Bosons at fillings 1/2, 3 and 6 of the n = 1 Landau level, between two metal gates

Spinless bosons on the infinite plane are confined to the n = 1 Landau level, with ν particles per flux quantum. Lengths are in magnetic lengths. Metal planes lie at distance 4 on both sides. The pair potential is v(r) = Σⱼ (−1)ʲ/√(r² + 64j²), summed over all integers j, with transform v̂(k) = 2π tanh(4k)/k. The level's form factor is F = 1 − (1/2)x, with x = k². We bound ε, the least interaction energy per particle less the uniform mean field, in this projected model.

Bounds are rounded outwards: lower ones and their terms down, and upper ones (the trial states' energies) up. Gaps and percentages come from the printed numbers.

The guiding centres Rⱼ have a structure factor s = ⟨|Σⱼ exp(ik·Rⱼ)|²⟩/N ≥ 0, averaged over angles and without the mean density's peak. Write x = k² and [f] = ∫s f exp(−x/2) dx. A particle has on average aₘ = 2ν − 2(−1)ᵐ + [Lₘ] ≥ 0 partners of relative angular momentum m, with Laguerre's Lₘ(x). The statistics make aₘ = 0 for odd m. With U = (1 − (1/2)x)² v̂/(4π), ε = ε₀ + [U]/2, where ε₀ = −½∫U exp(−x/2) dx = −0.3881, rounded down. Since s ≥ 0, any W ≤ U has [W] ≤ [U]. A certificate is a W whose moment the constraints bound from below. Interval arithmetic proves each inequality for all x > 0.

ν = 1/2.
W = −0.051L₁ + 0.073L₂ + 0.006L₃ = 0.028 − 0.113x + 0.091x²/2 − 0.006x³/6 ≤ U

x | 0.5 | 1 | 2 | 3 | 4 | 7 | 10 | 13.5
U | 0.3950 | 0.1249 | 0 | 0.0722 | 0.2500 | 1.181 | 2.530 | 4.499
W | −0.0173 | −0.0405 | −0.0240 | 0.0715 | 0.2400 | 1.124 | 2.448 | 4.335

So [W] = 0.236 − 0.056ν + 0.073a₂, and ε ≥ −0.3881 + 0.1040 = −0.2841.

ν = 3.
W = −0.0347L₁ + 0.0412L₂ − 0.0072L₃ + 0.0013L₅ = 0.0006 − 0.0326x + 0.0326x²/2 − 0.0058x³/6 + 0.0065x⁴/24 − 0.0013x⁵/120 ≤ U

x | 0.5 | 1 | 2.2 | 4 | 7 | 10 | 15.7
U | 0.3950 | 0.1249 | 0.0034 | 0.2500 | 1.181 | 2.530 | 5.921
W | −0.0117 | −0.0164 | 0.0033 | 0.1274 | 0.7077 | 1.963 | 5.887

So [W] = 0.1636 − 0.0012ν + 0.0412a₂, and ε ≥ −0.3881 + 0.0800 = −0.3081.

ν = 6.
W = −0.0203L₁ + 0.0261L₂ − 0.0128L₃ + 0.0017L₅ = −0.0053 − 0.002x + 0.0047x²/2 − 0.0042x³/6 + 0.0085x⁴/24 − 0.0017x⁵/120 ≤ U

x | 0.5 | 1 | 2.1 | 4 | 7 | 10 | 16.3
U | 0.3950 | 0.1249 | 0.0009 | 0.2500 | 1.181 | 2.530 | 6.331
W | −0.0058 | −0.0053 | 0.0007 | 0.0557 | 0.4680 | 1.635 | 6.255

So [W] = 0.115 + 0.0106ν + 0.0261a₂, and ε ≥ −0.3881 + 0.0893 = −0.2988.

From above, a condensate with one vortex in each cell of area 2π has ε = νΣU(G²) exp(−G²/2), over nonzero reciprocal vectors. The triangular lattice's first shells, of six each, have G² = 4π/√3 times 1, 3 and 4, where U = 1.282, 10.47 and 16.94. The table sums all shells, unrounded, and its rectangular lattice is the best of 93 shapes tried. Laughlin's 1/p state has aₘ = 0 for m < p, so its energy is at most the largest that the constraints then allow.

State | ν = 1/2 | ν = 3 | ν = 6
triangular vortex lattice | 0.103 | 0.617 | 1.234
square vortex lattice | 0.094 | 0.564 | 1.127
rectangular vortex lattice, sides 1 : √7 | 0.027 | 0.159 | 0.317
Laughlin fluid | 0.304 (1/2) | – | –
domains of Laughlin's 1/2 and a vortex lattice | – | 0.591 (lattice at ν = 13/4) | –

Optimized lower bounds follow, first from the pair constraints up to a given m, and last with one group of them left out.

Constraints | ν = 1/2 | ν = 3 | ν = 6 | Time
s ≥ 0 alone | −0.389 | −0.389 | −0.389 | –
m ≤ 1 | −0.389 | −0.389 | −0.389 | 0.03 s
m ≤ 3 | −0.282 | −0.325 | −0.346 | 0.1 s
m ≤ 5 | −0.282 | −0.308 | −0.298 | 0.05 s
m ≤ 7 | −0.282 | −0.308 | −0.298 | 0.05 s
m ≤ 11 | −0.282 | −0.303 | −0.289 | 0.07 s
m ≤ 15 | −0.282 | −0.302 | −0.289 | 0.2 s
m ≤ 19 | −0.282 | −0.302 | −0.289 | 0.2 s
m ≤ 19 without the statistics' zeros | −0.309 | −0.389 | −0.389 | –
m ≤ 19 without aₘ ≥ 0 | −0.374 | −0.350 | −0.321 | –

With gaps relative to |ε₀|:
At ν = 1/2, −0.282 ≤ ε ≤ 0.027 (80%).
At ν = 3, −0.302 ≤ ε ≤ 0.159 (119%).
At ν = 6, −0.289 ≤ ε ≤ 0.317 (156%).

The first amplitudes at the relaxations' optima are uncertified, and 0 means under 0.0005.

m | 0 | 2 | 4 | 6
pseudopotential Vₘ | 0.448 | 0.299 | 0.121 | 0.0746
ν = 1/2: aₘ with pair constraints | 0.36 | 0 | 6.99 | 0
in the best trial state | 1.63 | 1.01 | 2.76 | 3.61
ν = 3: aₘ with pair constraints | 10.45 | 0 | 20.56 | 19.57
in the best trial state | 9.77 | 6.05 | 16.55 | 21.64
ν = 6: aₘ with pair constraints | 23.09 | 0 | 34.87 | 41.23
in the best trial state | 19.54 | 12.10 | 33.09 | 43.27